³⁰P in the d5/2–s1/2–d3/2 shell model with a Gaussian force, spin 2

³⁰P is modelled as seven protons and seven neutrons outside an inert ¹⁶O core, in the finite basis of the orbits 0d5/2, 1s1/2 and 0d3/2 at ε = 0, 0.9 and 5.1 MeV. They interact only through the force v exp(−r₁₂²/(0.6 b)²), for oscillator orbitals of length b, with v = −72, −48, 0 and 0 MeV in triplet-even, singlet-even, triplet-odd and singlet-odd states. Bound E, the lowest of the 10,286 levels with spin I = 2.

Bounds are rounded outwards (lower ones down, upper ones up). Gaps come from the printed numbers, and each set of other percentages is rounded to sum to 100%, counting any unlisted rest.

Diagonal elements of the interaction V, in MeV:
d5/2–d5/2, J = 0…5: −1.64, −1.37, −0.44, −0.88, −0.22, −1.63
d5/2–s1/2, J = 2, 3: −0.57, −1.43 (T = 0) and −0.57, 0 (T = 1)
d5/2–d3/2, J = 1…4: −3.01, −1.36, −0.75, −1.63 (T = 0) and 0, −0.22, 0, −0.87 (T = 1)
s1/2–s1/2, J = 0, 1: −1.35, −2.02
s1/2–d3/2, J = 1, 2: −1.43, −0.86 (T = 0) and 0, −0.38 (T = 1)
d3/2–d3/2, J = 0…3: −1.09, −1.09, −0.25, −1.37
Between J = 0 pairs in d5/2, s1/2, d3/2, V ≈ [−1.64, −0.53, −1.34; −0.53, −1.35, −0.43; −1.34, −0.43, −1.09].

Average over all determinants of protons (d5/2)⁶ (s1/2)¹, neutrons (d5/2)⁶ (s1/2)¹. Pair counts times means of the unrounded V, isospin 0 then 1, are 21·(−1.3435) + 45·(−0.3852) for d5/2–d5/2, 6·(−1.0731) + 18·(−0.2385) for d5/2–s1/2 and 0.75·(−2.0197) + 0.25·(−1.3465) for s1/2–s1/2. With Σε = 1.8, this centroid, taken without regard to spin, is −56.33.

H is the sum over 91 pairs of V + (ε₁ + ε₂)/13, whose lowest eigenvalues, with their (J, T), are at least −4.245 (1, 0), −2.767 (0, 1), −2.211 (3, 0), −1.977 (2, 0), −1.830 (1, 0) and −1.635 (5, 0). So E ≥ 91·(−4.245) ≥ −386.30. By Yang's bound one pair state holds at most 14·12/(2·24) = 7/2 pairs, so filling the multiplets gives E ≥ (21/2)·(−4.245) + (21/2)·(−2.767) + (49/2)·(−2.211) + (35/2)·(−1.977) + (21/2)·(−1.830) + (35/2)·(−1.635) ≥ −210.23.

Minimizing ⟨H⟩ over two-body density matrices that obey necessary conditions gives a lower bound. Coupled to good angular momentum, the matrix has 63 entries, with ⟨I²⟩ = 6 (which fixes the spin only on average). D, Q and G require ⟨O†O⟩ ≥ 0 for O = aa, a†a† and a†a, and T1 and T2 require ⟨O†O + OO†⟩ ≥ 0 for a†a†a† and a†a†a, in blocks labelled by the rank and isospin of O. Where a row's optimum clearly violates a block not yet imposed, one is named.
conditions | blocks, largest size | E ≥ | gap | violated eigenvalue | time
D | 10, 5 | −300.22 | 5369% | G(0, 1): −11 | 40 ms
DQ | 20, 5 | −156.48 | 2188% | G(0, 1): −4.0 | 70 ms
DG | 22, 8 | −64.53 | 154% | Q(3, 0): −0.12 | 80 ms
DQG | 32, 8 | −63.50 | 131% | T2(1/2, 1/2): −0.12 | 0.1 s
+T1 | 45, 22 | −63.05 | 121% | T2(1/2, 1/2): −0.086 | 0.2 s
+T2 | 60, 66 | −61.90 | 96% | – | 1 s
From above, diagonalization (60,170 states, 32 s) gives −57.56. So −61.90 ≤ E ≤ −57.56 MeV, with the lower bound from the +T2 row, whose own certificate isn't printed. Gaps to that upper bound are shares of 4.52 MeV, the depth of V's lowest eigenvalue.

In the trial state, the DQG certificate's squares make up its gap of 5.94 MeV (G 79%, Q 19%, D 2%). Of its 12 G blocks, these matter most. Listed, from unrounded values, are the lowest eigenvalue at the DQ optimum, the MeV lost if the block is dropped, its squares' value in the trial state, and the main transitions in its leading square.
block | eigenvalue | loss | value | transitions
(0, 1) | −4.00 | 15 | 0.23 | 49% d5/2→d5/2, 37% d3/2→d3/2, 14% s1/2→s1/2
(1, 0) | −1.39 | 6.0 | 0.35 | 54% d3/2→d5/2, 24% d3/2→d3/2, 12% s1/2→s1/2
(1, 1) | −1.35 | 5.0 | 1.84 | 52% d3/2→d5/2, 21% d5/2→d5/2, 13% s1/2→s1/2
(2, 1) | −2.68 | 1.6 | 0.45 | 35% d3/2→d5/2, 20% d3/2→s1/2, 17% d3/2→d3/2
(2, 0) | −2.68 | 1.3 | 0.90 | 52% d3/2→s1/2, 24% s1/2→d5/2, 12% d5/2→s1/2
(3, 0) | −1.71 | 1.0 | 0.47 | 50% d3/2→d5/2, 26% d3/2→d3/2, 19% d5/2→d5/2
(4, 0) | −0.01 | 0.13 | 0.14 | 87% d3/2→d5/2, 13% d5/2→d3/2
(3, 1) | −1.00 | 0.070 | 0.29 | 27% d3/2→d3/2, 25% d3/2→d5/2, 19% s1/2→d5/2

The orbits' occupations (uncertified), and the number of pairs in the fullest J = 0 isotriplet:
optimum | d5/2 | s1/2 | d3/2 | pairs
DQ | 6.42 | 2.00 | 5.58 | 1.19
DQG | 9.86 | 2.88 | 1.26 | 3.07
+T1 | 9.64 | 3.00 | 1.36 | 2.74
+T2 | 9.95 | 3.16 | 0.90 | 2.79
diagonalization | 10.60 | 2.80 | 0.59 | 2.46

With ⟨H⟩ ≤ −57.56 added, the last rung proves that the lowest state has, on average, 7.44 to 11.88 nucleons in d5/2, 0.46 to 4.00 in s1/2 and 0.00 to 3.44 in d3/2. So d5/2 holds at least 0.12 fewer than the 12 of simple filling.